How many s, p, d, f and g electrons does the mendelevium atom have?

The mendelevium atom has 101 electrons and a fixed nucleus, with H = Σᵢ(−½∇ᵢ² − 101/rᵢ) + W (continuum, nonrelativistic, atomic units), where W sums 1/rᵢⱼ over 5050 pairs. Let n count the electrons with orbital angular momentum l. Bound ⟨n⟩ in an exact ground state, of energy E.

Bounds are rounded outwards (lower ones down, upper ones up). The gap and percentages come from the printed numbers.

The Hartree–Fock determinant [Rn] 5f¹⁴ 7s ²S gives E ≤ −32031. So for any number t, a lower bound L on H + tn gives, in the ground state, t⟨n⟩ ≥ L − E ≥ L + 32031. Smearing the 101 electrons to Gaussians of width s lowers their repulsion, and their difference from a screening charge (charges q shaped like exp(−r²/a²)) has a positive Coulomb energy. Dropping that square gives Onsager's inequality W ≥ Σᵢu(rᵢ) − D, with u(r) = maxₛ[Σq erf(r/√(a² + s²))/r − 1/(√(2π)s)] and D = ΣΣqq′/√(π(a² + a′²)). That leaves independent electrons, whose lowest levels we add up. At t = 0, (q, a) = (3.8, 0.021), (15.9, 0.078), (38.8, 0.24), (40, 0.78) gives D ≤ 12462.38 (the unrounded sum of self-energies near 274, 1293, 2502, 818 and cross terms near 844, 691, 220, 2758, 915, 2146). At a few radii, with one term for each Gaussian and the smeared electron's self-energy last, adding the terms as rounded:

r | best s | u(r) | screened charge 101 − ru
0.01 | 0.011 | 171 + 227 + 182 + 58 − 36 = 602 | 95.0
0.03 | 0.016 | 113 + 215 + 181 + 58 − 25 = 542 | 84.7
0.1 | 0.034 | 38.0 + 143.7 + 170.9 + 57.5 − 11.7 = 398.4 | 61.2
0.3 | 0.081 | 12.7 + 53.0 + 117.2 + 54.9 − 4.9 = 232.9 | 31.1
1 | 0.28 | 3.80 + 15.90 + 38.80 + 36.48 − 1.42 = 93.56 | 7.4
3 | 1.2 | 1.27 + 5.30 + 12.93 + 13.29 − 0.33 = 32.46 | 3.6
10 | 4.2 | 0.380 + 1.589 + 3.877 + 3.996 − 0.095 = 9.747 | 3.5

Lower bounds on the filled levels of −½∇² − 101/r + u are 1s² −4514.41, 2s² −802.94, 2p⁶ −781.30, 3s² −210.40, 3p⁶ −199.10, 3d¹⁰ −177.42, 4s² −55.98, 4p⁶ −50.51, 4d¹⁰ −40.10, 4f¹⁴ −25.59, 5s² −12.53, 5p⁶ −10.24, 5d¹⁰ −6.10, 6s² −2.06, 6p⁶ −1.50, 5f¹⁴ −1.15, 6d −0.79, so E ≥ −20063.89 − 12462.38 ≥ −32527. That gap, 496 or 1.5% of the upper bound's size, gets divided by t, so t can't be small, while a large t distorts the atom.

The term tn shifts every level of one l by t, so t > 0 bounds the count from below and t < 0 from above. Each time the screening is refitted and the levels are refilled. An l that the determinant leaves empty is only lowered. The table has the best t of a round series, and, if that gives information, a smaller and a larger one.

l | t | L | count
s | 150 | −31485 | ≥ 3.6
s | 300 | −30753 | ≥ 4.2
s | 700 | −29153 | ≥ 4.1
s | −20 | −33075 | ≤ 52.2
s | −50 | −34382 | ≤ 47.1
s | −100 | −37083 | ≤ 50.6
p | 100 | −30915 | ≥ 11.1
p | 200 | −29715 | ≥ 11.5
p | 500 | −27801 | ≥ 8.4
p | −20 | −33426 | ≤ 69.8
p | −50 | −35170 | ≤ 62.8
p | −100 | −38625 | ≤ 66.0
d | 20 | −32051 | ≥ −1.0 (no information)
d | 50 | −31463 | ≥ 11.3
d | 100 | −30955 | ≥ 10.7
d | −20 | −33533 | ≤ 75.1
d | −50 | −35375 | ≤ 66.9
d | −100 | −39052 | ≤ 70.3
f | 20 | −32218 | ≥ −9.4 (no information)
f | 50 | −31966 | ≥ 1.3
f | 100 | −31967 | ≥ 0.6
f | −20 | −33373 | ≤ 67.1
f | −50 | −35018 | ≤ 59.8
f | −100 | −38285 | ≤ 62.6
g | −20 | −32999 | ≤ 48.4
g | −50 | −34269 | ≤ 44.8
g | −100 | −37214 | ≤ 51.9

With the s levels lowered by 50, (q, a) = (4.5, 0.023), (18, 0.088), (41.2, 0.27), (26.2, 4.9) gives D ≤ 9491.59 and, per electron, the lower bounds 1s² −4605.74, 2s² −893.60, 2p⁶ −821.95, 3s² −299.59, 3p⁶ −238.34, 3d¹⁰ −216.96, 4s² −143.15, 5s² −95.14, 4p⁶ −87.71, 4d¹⁰ −77.47, 6s² −75.73, 7s² −65.79, 4f¹⁴ −63.23, 8s² −60.05, 9s² −56.52, 10s² −54.27, 11s² −52.84, 12s² −51.94, 13s² −51.39, 14s² −51.05, 15s² −50.83, 16s² −50.67, 17s² −50.56, 18s² −50.47, 19s² −50.40, 20s² −50.35, 21s² −50.31, 22s² −50.27, 23s² −50.24, 24s² −50.22, 25s −50.20, so H + tn ≥ −24889.96 − 9491.59 ≥ −34382. Compared with t = 0, the filling has 2 more in 7s, 2 more in 8s, 2 more in 9s, 2 more in 10s, 2 more in 11s, 2 more in 12s, 2 more in 13s, 2 more in 14s, 2 more in 15s, 2 more in 16s, 2 more in 17s, 2 more in 18s, 2 more in 19s, 2 more in 20s, 2 more in 21s, 2 more in 22s, 2 more in 23s, 2 more in 24s and 1 more in 25s, with 6 fewer in 5p, 10 fewer in 5d, 14 fewer in 5f, 6 fewer in 6p and 1 fewer in 6d. Hence the s count is ≤ (−34382 + 32031)/(−50) ≤ 47.1.

With the d levels raised by 50, (q, a) = (5.1, 0.025), (21.3, 0.1), (36.8, 0.3), (33.9, 1) gives D ≤ 11528.00 and, per electron, the lower bounds 1s² −4533.99, 2s² −819.00, 2p⁶ −797.55, 3s² −223.60, 3p⁶ −212.37, 3d¹⁰ −141.12, 4s² −66.63, 4p⁶ −61.23, 4f¹⁴ −36.85, 5s² −19.34, 5p⁶ −16.94, 5f¹⁴ −6.79, 6s² −4.88, 6p⁶ −3.97, 7s² −1.59, 7p⁶ −1.34, 4d¹⁰ −1.08, 6f³ −1.01, so H + tn ≥ −19934.45 − 11528.00 ≥ −31463. Compared with t = 0, the filling has 3 more in 6f, 2 more in 7s and 6 more in 7p, with 10 fewer in 5d and 1 fewer in 6d. Hence the d count is ≥ (−31463 + 32031)/50 ≥ 11.3.

With the f levels lowered by 50, (q, a) = (4.8, 0.024), (19.1, 0.094), (42.1, 0.28), (31.1, 1.4) gives D ≤ 11314.71 and, per electron, the lower bounds 1s² −4533.56, 2s² −819.48, 2p⁶ −798.06, 3s² −224.46, 3p⁶ −213.20, 3d¹⁰ −191.86, 4f¹⁴ −89.02, 4s² −69.37, 4p⁶ −63.92, 5f¹⁴ −61.29, 4d¹⁰ −53.62, 6f¹⁴ −52.75, 7f¹³ −50.83, so H + tn ≥ −23703.25 − 11314.71 ≥ −35018. Compared with t = 0, the filling has 14 more in 6f and 13 more in 7f, with 2 fewer in 5s, 6 fewer in 5p, 10 fewer in 5d, 2 fewer in 6s, 6 fewer in 6p and 1 fewer in 6d. Hence the f count is ≤ (−35018 + 32031)/(−50) ≤ 59.8.

Taking the best rows, and that each count lies between 0 and 101:

l | determinant | certified
s | 2 + 2 + 2 + 2 + 2 + 2 + 1 | 4.2 to 47.1
p | 6 + 6 + 6 + 6 + 6 | 11.5 to 62.8
d | 10 + 10 + 10 | 11.3 to 66.9
f | 14 + 14 | 1.3 to 59.8
g | 0 | 0.0 to 44.8

The lower bounds account for 28.3 of the 101 electrons, or 28%. The table shows a positive mean count for s, p, d and f, and leaves that open for g.